Quantum bond vibrations in a C₁₀H₁₀ skeleton with one seven-membered ring

In a Su–Schrieffer–Heeger model without Coulomb terms, 10 π electrons in all, each of spin ½, move on 10 carbon atoms, bonded along 1–2–3–4–5–6–7–8–9–3, 5–10. The one-electron matrix h has −t on each of the 10 bonds, and each t is the coordinate of its own untruncated oscillator, with the potential (t − 1)²/κ and the quantum ω. In units of an unstrained bond's hopping, κ = 0.8 and ω = 0.05. Enclose the ground energy E, counted from the free oscillators' zero-point energy.

Bounds are rounded outwards (lower ones down, upper ones up), and both terms of a bond's energy are rounded so as to lower it. The tables' gaps come from the printed numbers.

At t = 1, det(x + h) = (x² − x − 1)(x⁸ + x⁷ − 8x⁶ − 7x⁵ + 18x⁴ + 11x³ − 12x² − 3x + 1). The occupied Hückel levels are −2.184, −1.618, −1.401, −0.809, −0.206, which give −12.436. A Lewis structure that doubles 1–2, 3–4, 5–10, 6–7, 8–9, at t = 1.8, gives E ≤ −5·2.8 = −14.

At any geometry the electrons' energy is at least −tr|X|, with X = h − μ, and tr|X| ≤ tr(A + XA⁻¹X)/2 for every matrix A > 0. That is quadratic in the t's, so H lies above a set of softened harmonic oscillators. For μ = 0 and a diagonal A, each atom adds −A/2. A bond gains −ct², with c the mean of 1/A on its two atoms, and its ground energy is −c/(1 − κc) + (ω/2)(√(1 − κc) − 1).
A = 2.2, as in McClelland's bound, gives E ≥ −10·1.1 − 10(0.7143 + 0.0051) = −18.194. Better, take A = 1.7 on the two atoms with one bond, 2.2 on the six atoms with two bonds and 2.6 on the two atoms with three bonds:
one bond of type 1–2: c = 195/374, 1 − κc = 109/187, energy −0.8945 − 0.006
one bond of type 1–3: c = 215/442, 1 − κc = 135/221, energy −0.7963 − 0.0055
three bonds of type 2–2: c = 5/11, 1 − κc = 7/11, energy −0.7143 − 0.0051
five bonds of type 2–3: c = 60/143, 1 − κc = 95/143, energy −0.6316 − 0.0047
So E ≥ −(2·1.7 + 6·2.2 + 2·2.6)/2 − 1·0.9005 − 1·0.8018 − 3·0.7194 − 5·0.6363 = −17.942.

From above, relaxing the bonds to t = 1 + κp, with p the bond order, moves the levels to −3.19, −2.39, −2.13, −1.44, −0.53, at an elastic cost of 3.507. From the unrounded levels, that determinant gives E ≤ −15.840, and mixing in states with one phonon and one electron–hole pair gives E ≤ −15.856 (20 ms). The unrounded levels' HOMO–LUMO gap goes from 0.616 to 1.358. The tables give upper minus lower bound relative to the upper bound's gain over Hückel, here 3.420. The choice A = |X|, with μ at the Fermi level, makes the inequality exact at one geometry. At the relaxed one its diagonal is 1.64, 2.07, 2.26, 1.80, 2.37, 1.89, 1.99, 1.96, 1.92, 1.44. The first two rows are worked above, and each later bound is a separate certificate with a full matrix A.
A | E ≥ | gap
a number | −18.194 | 68%
by number of bonds | −17.942 | 61%
|X| with every t ≈ 1.49 | −19.712 | 113%
|X| at the relaxed geometry | −15.925 | 2.0%
optimized (50 ms) | −15.923 | 2.0%

At the relaxed geometry the comparison potential touches the true one and is convex, so for classical nuclei that geometry is the global minimum (to 10⁻⁶ in energy). The optimized A leaves frequencies of 0.50, 0.54, 0.56, 0.63, 0.67, 0.68, 0.75, 0.79, 0.80, 0.83 times ω. Against the determinant it loses 0.083, 0.74% of that in the potential's minimum and 99.26% in zero-point energy, while the phonon admixture gains 0.016. Uncertified:
bonds | Hückel p | relaxed t | mean t in the lower bound
1–2 | 0.90 | 1.75 | 1.75
2–3 | 0.42 | 1.27 | 1.28
3–4 | 0.70 | 1.64 | 1.63
3–9 | 0.48 | 1.32 | 1.32
4–5 | 0.47 | 1.31 | 1.31
5–6 | 0.44 | 1.29 | 1.29
5–10 | 0.75 | 1.68 | 1.67
6–7 | 0.77 | 1.68 | 1.67
7–8 | 0.53 | 1.33 | 1.34
8–9 | 0.76 | 1.67 | 1.66

one change | range of relaxed t | E ≥, relaxed A | E ≥, optimized A | E ≤ | gap
ω = 0.03 | as above | −15.891 | −15.891 | −15.850 | 1.2%
ω = 0.3 | as above | −16.340 | −16.317 | −15.928 | 11%
ω = 0.5 | as above | −16.673 | −16.614 | −15.977 | 18%
ω = 1 | as above | −17.504 | −17.308 | −16.076 | 34%
κ = 0.1 | 1.04 to 1.09 | −12.866 | −12.866 | −12.853 | 3.1%
κ = 0.2 | 1.08 to 1.18 | −13.297 | −13.296 | −13.274 | 2.6%
κ = 0.3 | 1.12 to 1.27 | −13.729 | −13.729 | −13.697 | 2.5%
κ = 1.2 | 1.37 to 2.14 | −17.724 | −17.722 | −17.637 | 1.6%
κ = 1.5 | 1.43 to 2.44 | −19.096 | −19.095 | −19.000 | 1.4%